Density-matrix bounds for PNP⁻ as the orbital space grows

The model geometry is linear, with these bond lengths in Å: each P–N 1.58. H(M) is the Coulomb Hamiltonian of 10 electrons in the 5 highest filled orbitals of restricted Hartree–Fock/cc-pVDZ and the first M − 5 of their MP2 natural virtual orbitals, with 14 inner orbitals (6 ag, 1 b₂g, 1 b₃g, 4 b₁u, 1 b₂u, 1 b₃u) kept full. This finite model is defined by its integrals in double precision, and its lower bounds say nothing about the continuum.

Orbitals (D2h labels; main atomic weights; outer means beyond the valence shells):
1 (b₂u), 2 (b₃u): π(P–N); N 2p 64%, P 3p 35%
3 (b₁u): nonbonding σ; P 3p 42%, P 3s 36%
4 (b₂g), 5 (b₃g): nonbonding π; P 3p 99%
6 (b₂u), 7 (b₃u): π*(P–N); P 3p 64%, N 2p 34%
8 (b₁u): σ*(P–N); P 3p 53%, N 2p 27%
9 (ag): σ*(P–N); P 3p 55%, N 2s 24%, non-valence 15%
10 (b₂g), 11 (b₃g): outer P dπ

E(M) is its lowest singlet eigenvalue, in millihartree (mEh) from the Hartree–Fock determinant Φ, at −735.8575 hartree. How tight are the lower bounds at M = 7, 8, 9 and 11, and does a bound for one space hold in the next?

Energy bounds are rounded outwards (lower ones down, upper ones up), and the tabulated MP2, CCSD and CCSD(T) energies towards E. The gaps and percentages that follow come from the printed numbers.

⟨H⟩ is linear in the one- and two-electron density matrices (the moments), so its minimum under conditions that every state obeys is a lower bound, here certified in interval arithmetic. The minimizing moments are called the optimum. With annihilators a, occupations n = a†a and their total N, ⟨B†B⟩ ≥ 0 for any linear combination B of monomials aa (D), a†a† (Q) or a†a (G). For aaa (T1) or a†aa (T2), the three-electron terms cancel in ⟨B†B + BB†⟩ ≥ 0. The moments are spin-invariant, and obey the sum rules ⟨X(N − 10)⟩ = ⟨XS_z⟩ = 0 for X = 1 or a†a.

The MP2 occupations of orbitals 6 to 11 are 0.14, 0.14, 0.019, 0.015, 0.011, 0.011. Full CI gives the trial states Ψ, which are numerically exact.
M | determinants | totally symmetric singlet functions | distinct moments | E ≤
7 | C(7,5)² = 441 | 41 | 143 | −100.93
8 | C(8,5)² = 3,136 | 182 | 205 | −115.18
9 | C(9,5)² = 15,876 | 726 | 288 | −124.90
11 | C(11,5)² = 213,444 | 7,856 | 589 | −141.49

Lower bounds, each with its gap over the correlation energy −E(M) and its seconds:
M | DQ | DQG | DQG+T1 | DQG+T1+T2
7 | −280.1 (178%, 0.04) | −109.10 (8.1%, 0.08) | −108.61 (7.6%, 0.1) | −103.04 (2.1%, 0.5)
8 | −444 (285%, 0.04) | −125.83 (9.2%, 0.1) | −123.90 (7.6%, 0.2) | −117.27 (1.8%, 0.7)
9 | −830 (565%, 0.05) | −143.31 (15%, 0.1) | −136.11 (9.0%, 0.2) | −126.95 (1.6%, 1.3)
11 | −1571 (1010%, 0.2) | −168.9 (19%, 0.2) | −158.33 (12%, 0.7) | −143.53 (1.4%, 6.5)

At M = 7 (moments are uncertified), the DQG optimum violates T1, for example on orbitals 2 [π(P–N)], 3 [nonbonding σ], 4 [nonbonding π] and 7 [π*(P–N)]. Take B₁ = a₄↑a₃↓a₃↑, B₂ = a₄↑a₂↓a₂↑, B₃ = a₇↑a₄↓a₂↑ and B₄ = a₇↓a₇↑a₄↑, with {B₁†, B₃} = 0 (braces are anticommutators).
rounded mean of | Ψ | DQG
{B₁†, B₁} = n₃↑n₃↓n₄↑ + (1−n₃↑)(1−n₃↓)(1−n₄↑) = 1 − n₃↑ − n₃↓ − n₄↑ + n₃↑n₃↓ + n₃↑n₄↑ + n₃↓n₄↑ | 0.9396 | 0.9295
{B₂†, B₂} = n₂↑n₂↓n₄↑ + (1−n₂↑)(1−n₂↓)(1−n₄↑) | 0.9125 | 0.9029
{B₃†, B₃} = n₂↑n₄↓n₇↑ + (1−n₂↑)(1−n₄↓)(1−n₇↑) | 0.0242 | 0.0268
{B₄†, B₄} = n₄↑n₇↑n₇↓ + (1−n₄↑)(1−n₇↑)(1−n₇↓) | 0.0121 | 0.0150
{B₁†, B₂} = [n₄↑ + (1−n₄↑)]a†₃↑a†₃↓a₂↓a₂↑ = a†₃↑a†₃↓a₂↓a₂↑ | 0.0029 | 0.0039
{B₁†, B₄} = [n₄↑ + (1−n₄↑)]a†₃↑a†₃↓a₇↓a₇↑ = a†₃↑a†₃↓a₇↓a₇↑ | −0.0282 | −0.0281
{B₂†, B₃} = [n₂↑ + (1−n₂↑)]a†₂↓a†₄↑a₇↑a₄↓ = a†₂↓a†₄↑a₇↑a₄↓ | 0.0056 | 0.0092
{B₂†, B₄} = [n₄↑ + (1−n₄↑)]a†₂↑a†₂↓a₇↓a₇↑ = a†₂↑a†₂↓a₇↓a₇↑ | −0.0843 | −0.1080
{B₃†, B₄} = −[n₇↑ + (1−n₇↑)]a†₂↑a†₄↓a₇↓a₄↑ = −a†₂↑a†₄↓a₇↓a₄↑ | −0.0056 | −0.0092
For B = B₁ + 3B₂ + 7B₃ + 23B₄, the last column gives ⟨B†B + BB†⟩ = 0.9295 + 9×0.9029 + 49×0.0268 + 529×0.0150 + 6×0.0039 − 46×0.0281 + 42×0.0092 − 138×0.1080 − 322×0.0092 = −0.4454, against 2.2576 in Ψ. Alone, this 4×4 block gains next to nothing.

At M = 7, the DQG optimum violates T2, for example on orbitals 1, 2 [π(P–N)], 4, 5 [nonbonding π] and 6, 7 [π*(P–N)]. Take B₁ = a†₄↓a₇↑a₅↑, B₂ = a†₂↓a₇↑a₁↑ and B₃ = a†₇↓a₇↑a₆↑.
rounded mean of | Ψ | DQG
{B₁†, B₁} = (1−n₄↓)n₅↑n₇↑ + n₄↓(1−n₅↑)(1−n₇↑) = n₄↓ − n₄↓n₅↑ − n₄↓n₇↑ + n₅↑n₇↑ | 0.0635 | 0.0801
{B₂†, B₂} = n₁↑(1−n₂↓)n₇↑ + (1−n₁↑)n₂↓(1−n₇↑) | 0.0184 | 0.0283
{B₃†, B₃} = n₆↑n₇↑(1−n₇↓) + (1−n₆↑)(1−n₇↑)n₇↓ | 0.0212 | 0.0121
{B₁†, B₂} = [n₇↑ + (1−n₇↑)]a†₂↓a†₅↑a₄↓a₁↑ = a†₂↓a†₅↑a₄↓a₁↑ | 0.0016 | 0.0010
{B₁†, B₃} = [n₇↑ + (1−n₇↑)]a†₅↑a†₇↓a₆↑a₄↓ = a†₅↑a†₇↓a₆↑a₄↓ | 0.0284 | 0.0336
{B₂†, B₃} = [n₇↑ + (1−n₇↑)]a†₁↑a†₇↓a₆↑a₂↓ = a†₁↑a†₇↓a₆↑a₂↓ | −0.0111 | −0.0126
For B = B₁ − B₂ − 2B₃, the last column gives ⟨B†B + BB†⟩ = 0.0801 + 0.0283 + 4×0.0121 − 2×0.0010 − 4×0.0336 − 4×0.0126 = −0.0300, against 0.0055 in Ψ. Alone, this 3×3 block gives E ≥ −108.80, closing 3.7% of the gap.

At M = 8, the DQG optimum violates T1, for example on orbitals 3 [nonbonding σ], 6 [π*(P–N)] and 8 [σ*(P–N)]. Take B₁ = a₆↓a₆↑a₃↑ and B₂ = a₈↓a₈↑a₃↑.
rounded mean of | Ψ | DQG
{B₁†, B₁} = n₃↑n₆↑n₆↓ + (1−n₃↑)(1−n₆↑)(1−n₆↓) = 1 − n₃↑ − n₆↑ − n₆↓ + n₃↑n₆↑ + n₃↑n₆↓ + n₆↑n₆↓ | 0.0492 | 0.0634
{B₂†, B₂} = n₃↑n₈↑n₈↓ + (1−n₃↑)(1−n₈↑)(1−n₈↓) | 0.0021 | −0.0004
{B₁†, B₂} = [n₃↑ + (1−n₃↑)]a†₆↑a†₆↓a₈↓a₈↑ = a†₆↑a†₆↓a₈↓a₈↑ | 0.0041 | 0.0091
The last column's −0.0004 for B₂ is already impossible, and the cross term makes it worse. For B = B₁ − 5B₂, ⟨B†B + BB†⟩ = 0.0634 − 25×0.0004 − 10×0.0091 = −0.0376, against 0.0607 in Ψ. Alone, this 2×2 block gives E ≥ −125.67, closing 1.5% of the gap.

At M = 9, the DQG optimum violates T1, for example on orbitals 1 [π(P–N)], 3 [nonbonding σ] and 9 [σ*(P–N)]. Take B₁ = a₉↑a₁↓a₁↑ and B₂ = a₉↑a₃↓a₃↑.
rounded mean of | Ψ | DQG
{B₁†, B₁} = n₁↑n₁↓n₉↑ + (1−n₁↑)(1−n₁↓)(1−n₉↑) = 1 − n₁↑ − n₁↓ − n₉↑ + n₁↑n₁↓ + n₁↑n₉↑ + n₁↓n₉↑ | 0.013 | 0.014
{B₂†, B₂} = n₃↑n₃↓n₉↑ + (1−n₃↑)(1−n₃↓)(1−n₉↑) | 0.004 | −0.001
{B₁†, B₂} = [n₉↑ + (1−n₉↑)]a†₁↑a†₁↓a₃↓a₃↑ = a†₁↑a†₁↓a₃↓a₃↑ | 0.003 | 0.008
The last column's −0.001 for B₂ is already impossible, and the cross term makes it worse. For B = B₁ − 2B₂, ⟨B†B + BB†⟩ = 0.014 − 4×0.001 − 4×0.008 = −0.022, against 0.017 in Ψ. Alone, this 2×2 block gives E ≥ −143.04, closing 1.5% of the gap.

The best bounds enclose the fall in E at each step. The last two columns name the first trial state that lies below the smaller space's lower bound.
step | at least | at most | undercuts DQG | undercuts DQ
7 → 8 | −103.04 − (−115.18) = 12.14 | −100.93 − (−117.27) = 16.34 | M = 8 | none here
8 → 9 | −117.27 − (−124.90) = 7.63 | −115.18 − (−126.95) = 11.77 | M = 11 | none here
9 → 11 | −126.95 − (−141.49) = 14.54 | −124.90 − (−143.53) = 18.63 | none here | none here
So a bound does not carry over: the best one for M = 7, 8 or 9 is provably false in the next space.

Floating-point approximations, and the side of E(M) on which the bounds put them:
M | MP2 | CCSD | CCSD(T)
7 | −86.5 above | −89.9 above | −99.15 above
8 | −104.2 above | −103.9 above | −113.80 above
9 | −117.7 above | −113.8 above | −123.00 above
11 | −139.98 above | −130.3 above | −139.63 above
With all 31 virtual orbitals, MP2 gives −257.6.